The best shape of cluster for the periodic Anderson model on the triangular bilayer at n = 2

Spin-½ electrons move on an infinite two-dimensional lattice with sites A and B in each cell. Each site i also has a second orbital, labelled i′. Each cell's bonds, with the far end's cell offset in brackets, are of two types:
  α: A–A(1,0), B–B(1,0), A–A(0,1), B–B(0,1), A–A(1,1), B–B(1,1)
  β (between the layers): A–B
Each site has seven bonds.

  H = −Σ_bonds t T_ij + Σ_sites [U₂ d_i′ + ε′ n_i′ − v T_ii′],

with T_ij = Σ_σ (c†_iσ c_jσ + h.c.), n_i = n_i↑ + n_i↓ and d_i = n_i↑ n_i↓. Here t = 1, U₂ = 4, ε′ = −2 and v = 0.5. There are n = 2 electrons per site, or 4 per cell, and e is the ground-state energy per site.

Which of these clusters of four sites gives the highest lower bound on e? Sites are named by position, so B10 is site B of cell (1,0).
  (a) A00 B00 A01 A10
  (b) A00 B00 A01 B11
  (c) A00 B00 A01 A11
  (d) A00 B00 A01 B01

Bounds are rounded outwards (lower ones down, upper ones up). Gaps come from the printed numbers.

Averaging a ground state over the lattice's symmetries keeps its energy and gives equivalent terms equal means. All sites are equivalent. So if a cluster operator h has the same total coefficient, for each type of term, as one cell of H − μ Σ (n_i + n_i′), then 2e − 4μ = ⟨h⟩, which is at least the lowest level λ of h over all sectors of particle number and Sᶻ. Each bound has its own best μ, and a cluster's means refer to a mixture of the lowest states of h with the right density. A cell has six α bonds and one β bond, so with the sites numbered as listed, equal weights are:
cluster | bonds | shape | weight of a bond (α, β) | of a site
(a) | α 13 14, β 12 | star | 3, 1 | 1/2
(b) | α 13 24, β 12 | path | 3, 1 | 1/2
(c) | α 13 14 34, β 12 | triangle, one dangling site | 2, 1 | 1/2
(d) | α 13 24, β 12 34 | 4-ring | 3, 1/2 | 1/2

Upper bounds come from trial states. Uncorrelated sites, filled at random so as to minimize just the on-site terms, have energy about −2.4142. A Hartree–Fock state in a tripled cell (local spins up to 0.49 per orbital, hardly any net spin) gives e ≤ −4.1881. Separate strips holding 3/7 of the bonds, in matrix-product states of bond dimension 50, give e ≤ −3.5115. A gap is the distance from a lower bound to −4.1881, relative to the energy −2.4142 + 4.1881 = 1.7739 gained over the uncorrelated sites.

Each bound is at its best μ. N lists the particle numbers in one optimal mixture, with uncertified probabilities.
cluster | equal weights | optimized weights | gap | N | seconds
(a) | −6.5545 | −6.4191 | 126% | 6 (0.014), 7 (0.253), 8 (0.463), 9 (0.255), 10 (0.013), others (0.002) | 21
(b) | −8.1149 | −8.1149 | 221% | 8 | 8
(c) | −6.3491 | −5.8017 | 91% | 8 | 12
(d) | −8.0325 | −8.0325 | 217% | 8 | 3

Cluster (c) is best either way. Reweighting helps (c) most, by 0.5474.

The weights of (b), at μ = 0, round to
  h = −0.51(T_11′ + T_22′)/2 − 0.49(T_33′ + T_44′)/2 − 6(T_13 + T_24)/2 − T_12 + 4(d_1′ + d_2′)/2 + 4(d_3′ + d_4′)/2 − 2(n_1′ + n_2′)/2 − 2(n_3′ + n_4′)/2.
With 0, 1, 2, … electrons the lowest levels are about 0.00, −3.57, −7.13, −9.71, −12.29, −13.30, −14.31, −15.28, −16.230, −15.28, −14.31, −13.30, −12.29, −9.71, −7.13, −3.57, 0.00. The proved minimum gives e ≥ −16.2297/2 ≥ −8.1149.

The weights of (a), at μ = 0, round to
  h = −T_11′ − 6(T_13 + T_14)/2 − T_12 + 8 d_1′ − 4 n_1′.
The levels are about 0.00, −4.93, −9.62, −12.838, −12.838, −12.838, −12.838, −12.838, −12.838, −12.838, −12.838, −12.838, −12.838, −12.838, −9.62, −4.93, 0.00. The proved minimum gives e ≥ −12.8382/2 = −6.4191.

For (c), at μ = 1.5, h is the sum over rows of the coefficient times the average of the operators.
operators | equal share | mean at equal shares (uncertified) | optimized coefficient, rounded
T_ii′, total −1:
  T_11′ | 1/4 | 0.15 | −0.77
  T_22′ | 1/4 | 0.36 | −0.06
  T_33′, T_44′ | 1/2 | 0.16 | −0.17
T_ij on α bonds, total −6:
  T_13, T_14 | 2/3 | 1.14 | −4.64
  T_34 | 1/3 | 1.46 | −1.36
d_i′, total 8:
  d_1′ | 1/4 | 0.003 | 6.15
  d_2′ | 1/4 | 0.03 | 0.35
  d_3′, d_4′ | 1/2 | 0.003 | 1.5
n_i′, total −7:
  n_1′ | 1/4 | 1.00 | −5.42
  n_2′ | 1/4 | 1.03 | −0.29
  n_3′, n_4′ | 1/2 | 1.00 | −1.29
n_i, total −3:
  n_1 | 1/4 | 0.77 | −0.75
  n_2 | 1/4 | 1.73 | 0.26
  n_3, n_4 | 1/2 | 0.74 | −2.51
The terms that leave no choice add −T_12.
The levels are about 0.00, −5.81, −11.20, −15.83, −16.49, −17.14, −17.44, −17.601, −17.605, −17.601, −17.53, −17.42, −17.25, −17.06, −16.58, −14.31, −12.00. The proved minimum gives e ≥ [−17.6051 + 1.5 × 4]/2 ≥ −5.8026. A separate certificate, not shown, has less rounded coefficients, and its own minimum over all particle numbers gives −5.8017. Equal weights let ⟨n_2⟩ exceed ⟨n_3⟩ by 0.99, and the optimum brings both to about 0.86.

The gap 1.6136 of (c) splits among the terms of H by the difference of their uncertified means:
term | coefficient per site | mean in the bound | in the best trial state | part of the gap
T_ii′ | −0.5 | 0.55350 | 0.29765 | 0.1279
T_ij on α bonds | −3 | 1.12656 | 0.60580 | 1.5623
T_ij on β bonds | −0.5 | 0.88907 | 0.54538 | 0.1718
d_i′ | 4 | 0.14267 | 0.01596 | −0.5068
n_i′ | −2 | 1.13570 | 1.00654 | 0.2583
These approximate parts add up to 1.6135.

Two shapes can share H, each adding its own λ. Pairing (c) with (a) gains nothing at this precision. No other pair was tried.

Result: −5.8017 ≤ e ≤ −4.1881, a gap of 91%. The lower bound comes from the separate certificate for cluster (c).

With U₂ set to zero, the optimized bounds become (a) −6.8921, (b) −8.1755, (c) −6.8914 and (d) −8.0970, so the lead is unchanged.